Two-electron density-matrix bounds for SiCl₂, (14e, 10o)

The model geometry is C2v, with these bond lengths in Å: each Si–Cl 2.09. Angle: Cl1–Si–Cl2 101°. H is the Coulomb Hamiltonian of 14 electrons in the 10 natural orbitals of a ¹A₁ CASSCF/cc-pVDZ solution, with 17 inner orbitals (8 a₁, 1 a₂, 2 b₁, 6 b₂) kept full. This finite model is defined by its integrals in double precision, and its lower bounds say nothing about the continuum.

Orbitals (C2v labels; main atomic weights):
1 (a₁): nonbonding; Cl 3p 95%
2 (b₂): nonbonding; Cl 3p 97%
3 (a₂): nonbonding π; Cl 3p 99%
4 (b₁): π(Si–Cl); Cl 3p 87%, Si 3p 12%
5 (a₁): σ(Si–Cl); Cl 3p 69%, Si 3s 19%
6 (b₂): σ(Si–Cl); Cl 3p 81%, Si 3p 17%
7 (a₁): on Si; Si 3s 64%, Si 3p 29%
8 (b₁): Si 3pπ
9 (a₁): σ*(Si–Cl); Si 3p 46%, Cl 3p 25%, non-valence 11%
10 (b₂): σ*(Si–Cl); Si 3p 63%, Cl 3p 19%, non-valence 12%

The determinant Φ with occupations |2222222000⟩ lies at −1208.0058 hartree. E is H's lowest singlet eigenvalue, in millihartree (mEh) from there, and −E will be called the correlation energy. How closely does each positivity condition bound E, and what does it forbid?

Energy bounds are rounded outwards (lower ones down, upper ones up). The gaps and percentages that follow come from the printed numbers, and are rounded down where marked ≥.

⟨H⟩ is linear in the one- and two-electron density matrices (the moments), so its minimum under conditions that every state obeys is a lower bound, here certified in interval arithmetic. The minimizing moments are called the optimum. With annihilators a, occupations n = a†a and their total N, ⟨B†B⟩ ≥ 0 for any linear combination B of monomials aa (D), a†a† (Q) or a†a (G). For aaa (T1) or a†aa (T2), the three-electron terms cancel in ⟨B†B + BB†⟩ ≥ 0. The moments are spin-invariant, and obey the sum rules ⟨X(N − 14)⟩ = ⟨XS_z⟩ = 0 for X = 1 or a†a. So the 14 electrons form 28 singlet and 63 triplet pairs, and the 6 holes 6 and 9. The 737 distinct moments fill blocks of these sizes.
operators | A₁ | A₂ | B₁ | B₂
D, Q, spin 0 | 20 | 10 | 11 | 14
D, Q, spin 1 | 10 | 10 | 11 | 14
G, spin 0 | 30 | 20 | 22 | 28
G, spin 1 | 30 | 20 | 22 | 28
T1, spin 1/2 | 88 | 77 | 78 | 87
T1, spin 3/2 | 26 | 34 | 30 | 30
T2, spin 1/2 | 268 | 232 | 236 | 264
T2, spin 3/2 | 114 | 111 | 108 | 117

H couples Φ by V = 88 mEh to a function with occupations |2222220200⟩ that lies Δ = 421 above it, so those two alone reach about Δ/2 − √(V² + Δ²/4) = −18. Full CI (1,294 ¹A₁ functions) gives a state Ψ with the leading weights |2222222000⟩ 0.941, |2222220200⟩ 0.033, |2222112011⟩ 0.0038, |2222022020⟩ 0.0025, |2222220002⟩ 0.0019, |2221212101⟩ 0.0018 and occupations 1.998, 1.998, 1.996, 1.994, 1.986, 1.983, 1.924, 0.078, 0.023, 0.020. Ψ proves E ≤ −49.5264 and is numerically exact, so a lower bound's gap to that is its own slack. Among cheaper upper bounds, CISD (74 functions) gives −46.9, CISDT (308 functions) gives −48.27 and CISDTQ (785 functions) gives −49.496.

In the ladder, Pauli caps each spin orbital at one electron. An eigenvalue is the least value of a condition's mean square over B with coefficients of norm 1, and the last column has those below −10⁻⁵ of the next two conditions, at each optimum.
conditions | E ≥ | gap | gap over −E | seconds | eigenvalues
D | −13803 | 13753.4736 | 27770% | 0.6 | Q −6.0, G −42
D+Pauli | −10284 | 10234.4736 | 20665% | 0.6 | Q −1.0, G −11
DQ | −148.8 | 99.2736 | 200% | 0.7 | G −0.41, T1 −0.12
DG | −70.2 | 20.6736 | 42% | 0.9 | Q −0.044, T1 −0.031
DQG | −54.51 | 4.9836 | 10% | 1.1 | T1 −0.0053, T2 −0.0073
DQG+T1 | −52.49 | 2.9636 | 6.0% | 2.2 | T2 −0.0023
DQG+T2 | −49.6410 | 0.1146 | 0.23% | 15 | –
DQG+T1+T2 | −49.6410 | 0.1146 | 0.23% | 12 | –

D alone lets orbital 6 [σ(Si–Cl)] hold 5.86 electrons, and Pauli closes 26% of the D gap.

The D+Pauli optimum violates Q, for example on orbital 3 [nonbonding π]. For B = a†₃↑a†₃↓, B†B = (1−n₃↑)(1−n₃↓) = 1 − n₃↑ − n₃↓ + n₃↑n₃↓ has the rounded mean 0.000 in Ψ, but −1.000 in that optimum. In all, Q closes 99.0% of the D+Pauli gap. Imposing this inequality alone gains next to nothing.

The DQ optimum violates G, for example on orbitals 9, 10 [σ*(Si–Cl)]. For B = a†₉↑a₁₀↑, B†B = (1−n₉↑)n₁₀↑ = n₁₀↑ − n₉↑n₁₀↑ has the mean 0.009 in Ψ, but −0.046 in that optimum. In all, G closes 95% of the DQ gap. Imposing this inequality alone gives E ≥ −144.5, or 4.6% of the gain from G. All of G on these 2 orbitals gives E ≥ −142.4, or 6.8% of that gain.

The DG optimum violates Q, for example on orbitals 7 [on Si] and 8 [Si 3pπ]. Take B₁ = a†₈↑a†₈↓ and B₂ = a†₇↑a†₇↓.
rounded mean of | Ψ | DG
B₁†B₁ = (1−n₈↑)(1−n₈↓) = 1 − n₈↑ − n₈↓ + n₈↑n₈↓ | 0.957 | 0.947
B₂†B₂ = (1−n₇↑)(1−n₇↓) = 1 − n₇↑ − n₇↓ + n₇↑n₇↓ | 0.036 | 0.026
B₁†B₂ = a₈↓a₈↑a†₇↑a†₇↓ = a†₇↑a†₇↓a₈↓a₈↑ | −0.179 | −0.186
In the last column the cross term's size exceeds the Cauchy–Schwarz limit √(0.947×0.026) = 0.157. For B = B₁ + 4B₂, ⟨B†B⟩ = 0.947 + 16×0.026 − 8×0.186 = −0.125, against 0.101 in Ψ. In all, Q closes 76% of the DG gap. Imposing this 2×2 block alone gives E ≥ −69.9, or 1.9% of the gain from Q. All of Q on these 2 orbitals gives E ≥ −69.9, or 1.9% of that gain.

The DQG optimum violates T1, for example on orbitals 5 [σ(Si–Cl)], 7 [on Si], 8 [Si 3pπ] and 10 [σ*(Si–Cl)]. Take B₁ = a₁₀↑a₈↑a₅↓ and B₂ = a₁₀↑a₈↑a₇↓ (braces are anticommutators).
rounded mean of | Ψ | DQG
{B₁†, B₁} = n₅↓n₈↑n₁₀↑ + (1−n₅↓)(1−n₈↑)(1−n₁₀↑) = 1 − n₅↓ − n₈↑ − n₁₀↑ + n₅↓n₈↑ + n₅↓n₁₀↑ + n₈↑n₁₀↑ | 0.0050 | 0.0070
{B₂†, B₂} = n₇↓n₈↑n₁₀↑ + (1−n₇↓)(1−n₈↑)(1−n₁₀↑) | 0.0023 | −0.0001
{B₁†, B₂} = [n₈↑n₁₀↑ − (1−n₈↑)(1−n₁₀↑)]a†₅↓a₇↓ = −(1 − n₈↑ − n₁₀↑)a†₅↓a₇↓ | −0.0016 | −0.0038
The last column's −0.0001 for B₂ is already impossible, and the cross term makes it worse. For B = B₁ + 2B₂, ⟨B†B + BB†⟩ = 0.0070 − 4×0.0001 − 4×0.0038 = −0.0086, against 0.0078 in Ψ. In all, T1 closes 41% of the DQG gap. Imposing this 2×2 block alone gives E ≥ −54.41, or 5.0% of the gain from T1. All of T1 on these 4 orbitals gives E ≥ −54.31, or 9.9% of that gain.

The DQG optimum violates T2, for example on orbitals 5 [σ(Si–Cl)], 7 [on Si] and 8 [Si 3pπ]. Take B₁ = a†₅↓a₈↑a₇↑ and B₂ = a†₅↓a₈↑a₅↑.
rounded mean of | Ψ | DQG
{B₁†, B₁} = (1−n₅↓)n₇↑n₈↑ + n₅↓(1−n₇↑)(1−n₈↑) = n₅↓ − n₅↓n₇↑ − n₅↓n₈↑ + n₇↑n₈↑ | 0.0040 | 0.0034
{B₂†, B₂} = n₅↑(1−n₅↓)n₈↑ + (1−n₅↑)n₅↓(1−n₈↑) | 0.0040 | 0.0017
{B₁†, B₂} = [(1−n₅↓)n₈↑ − n₅↓(1−n₈↑)]a†₇↑a₅↑ = −(n₅↓ − n₈↑)a†₇↑a₅↑ | −0.0018 | −0.0037
In the last column the cross term's size exceeds the Cauchy–Schwarz limit √(0.0034×0.0017) = 0.0024. For B = B₁ + B₂, ⟨B†B + BB†⟩ = 0.0034 + 0.0017 − 2×0.0037 = −0.0023, against 0.0044 in Ψ. In all, T2 closes 98% of the DQG gap. Imposing this 2×2 block alone gives E ≥ −54.47, or 0.8% of the gain from T2. All of T2 on these 3 orbitals gives E ≥ −54.16, or 7.2% of that gain.

The DQG+T1 optimum violates T2, for example on orbitals 5 [σ(Si–Cl)] and 7 [on Si]. Take B₁ = a†₅↓a₇↑a₅↑ and B₂ = a†₇↓a₇↑a₅↑.
rounded mean of | Ψ | DQG+T1
{B₁†, B₁} = n₅↑(1−n₅↓)n₇↑ + (1−n₅↑)n₅↓(1−n₇↑) = n₅↓ − n₅↑n₅↓ + n₅↑n₇↑ − n₅↓n₇↑ | 0.0035 | 0.0026
{B₂†, B₂} = n₅↑n₇↑(1−n₇↓) + (1−n₅↑)(1−n₇↑)n₇↓ | 0.0016 | 0.0020
{B₁†, B₂} = −[n₅↑n₇↑ − (1−n₅↑)(1−n₇↑)]a†₇↓a₅↓ = (1 − n₅↑ − n₇↑)a†₇↓a₅↓ | −0.0021 | −0.0030
In the last column the cross term's size exceeds the Cauchy–Schwarz limit √(0.0026×0.0020) = 0.0023. For B = B₁ + B₂, ⟨B†B + BB†⟩ = 0.0026 + 0.0020 − 2×0.0030 = −0.0014, against 0.0009 in Ψ. In all, T2 closes 96% of the DQG+T1 gap. Imposing this 2×2 block alone gives E ≥ −52.44, or 1.8% of the gain from T2. All of T2 on these 2 orbitals gives E ≥ −52.44, or 1.8% of that gain.

The optima's moments, here and above, are uncertified. In this selection, n with no arrow counts both spins.
rounded mean of | Ψ | DQG+T1+T2 | DQG+T1 | DQG | DQ
n₁ | 1.998 | 1.998 | 1.997 | 1.997 | 1.988
n₂ | 1.998 | 1.998 | 1.996 | 1.996 | 1.952
n₃ | 1.996 | 1.996 | 1.994 | 1.994 | 1.979
n₄ | 1.994 | 1.994 | 1.993 | 1.992 | 1.918
n₅ | 1.986 | 1.986 | 1.985 | 1.983 | 1.948
n₆ | 1.983 | 1.983 | 1.982 | 1.980 | 1.930
n₇ | 1.924 | 1.924 | 1.920 | 1.916 | 1.919
n₈ | 0.078 | 0.079 | 0.087 | 0.093 | 0.214
n₉ | 0.023 | 0.023 | 0.024 | 0.025 | 0.078
n₁₀ | 0.020 | 0.021 | 0.022 | 0.024 | 0.077
a†₈↑a†₈↓a₇↓a₇↑ | −0.179 | −0.180 | −0.183 | −0.187 | −0.177
a†₉↑a†₉↓a₅↓a₅↑ | −0.050 | −0.051 | −0.062 | −0.072 | −0.158
a†₁₀↑a†₁₀↓a₇↓a₇↑ | −0.042 | −0.043 | −0.047 | −0.054 | −0.121

So −49.6410 ≤ E ≤ −49.5264. CISD provably holds at least 46.9/54.51 ≥ 86.0% of the correlation energy by DQG, and 46.9/49.6410 ≥ 94.4% by DQG+T1+T2.